Barta's bound for the XY model on a 9-site fragment of the face-centred cubic lattice

For 9 spins 1/2, H = Σ (−SᵢˣSⱼˣ − SᵢʸSⱼʸ) over 12 bonds: 1–3, 1–5, 2–4, 2–6, 3–7, 4–8, 5–7, 5–9, 6–8, 6–9, 7–9, 8–9. Bound the lowest energy E with total Sᶻ = 1/2, and the step from E to the lowest energy with Sᶻ = 3/2.

Bounds are rounded outwards (lower ones down, upper ones up) unless marked “about”, and the stars' minima are rounded down. Errors and the step's range come from the printed bounds.

Every exchange element is −1/2, though the graph has odd loops, so E ≥ min Hψ/ψ for any ψ > 0 on the 126 configurations with 4 spins down. If a counts antiparallel bonds, ψ = 1 has Hψ/ψ = −0.5a. As a is at most 10 and averages 12×2×4×5/(9×8) = 20/3, −5 ≤ E ≤ −3.333.

Take ψ = tᵃ with t = 1.16. Exchanging an antiparallel bond's spins adds −½t^(the change in a) to the diagonal energy. The worst configuration at each a:
a | configurations | down spins of the worst | Hψ/ψ
10 | 4 | {3,4,5,6} | −½(4t⁻¹ + 4t⁻² + 2t⁻³) ≥ −3.852
9 | 12 | {4,5,6,7} | −½(2t + 3t⁻¹ + 2t⁻² + 2t⁻³) ≥ −3.837
8 | 21 | {2,3,5,6} | −½(2t² + t + 2t⁻¹ + 2t⁻² + t⁻³) ≥ −3.852
7 | 28 | {2,5,6,7} | −½(2t² + 2t + 3t⁻¹) ≥ −3.799
6 | 34 | {2,4,5,7} | −½(2t³ + 4t) ≥ −3.881
5 | 20 | {1,2,4,5} | −½(3t³ + 2t²) ≥ −3.687
4 | 5 | {1,2,3,4} | −½(4t³) ≥ −3.122
2 | 2 | {1,3,5,7} | −½(2t³) ≥ −1.561
So E ≥ −3.881. Raising t worsens the row a = 6, and lowering it a = 8. Numerically, those values of a hold 16% and 25% of the true state's weight.

For comparison, a star of d bonds with Sᶻ = m has its lowest level at −Δ/4 − ½√((d+1)²/4 + (Δ² − 1)m²) if |m| ≤ (d − 1)/2, where Δ = 0 is the zz coupling. Its polarized states, at Δd/4, lie higher. H is half the sum of the stars of 2, 3 and 4 bonds around every site, with the minima −½√(1.5² − 1×0.5²), −4/4 and −½√(2.5² − 1×0.5²), so E ≥ ½(−4×0.708 − 4×1 − 1.225) = −4.0285.

The eigenvector certifies −3.65900 ≤ E ≤ −3.65899. Barta's and Rayleigh's bounds, each optimized, with parameters counted after symmetry and errors relative to that upper end:
  tᵃ (1 parameter): −3.866 (5.7%) and −3.583 (2.1%)
  a factor per bond and site (6 parameters): −3.787 (3.5%) and −3.594 (1.8%)
  + pairs at distance 2 (8 parameters): −3.683 (0.66%) and −3.65877 (0.0060%)
  + all pairs (8 parameters): −3.683 (0.66%) and −3.65877 (0.0060%)
Rayleigh's best t is about 1.230, and at its unrounded value Barta's bound is about −4.3.

With 3 spins down, such functions give [−3.259, −3.23954]. So by them alone the step lies between −3.259 + 3.65877 = 0.39977 and −3.23954 + 3.683 = 0.44346. That sector's eigenvector certifies [−3.23978, −3.23977], and the two eigenvectors narrow the difference to [0.41921, 0.41923].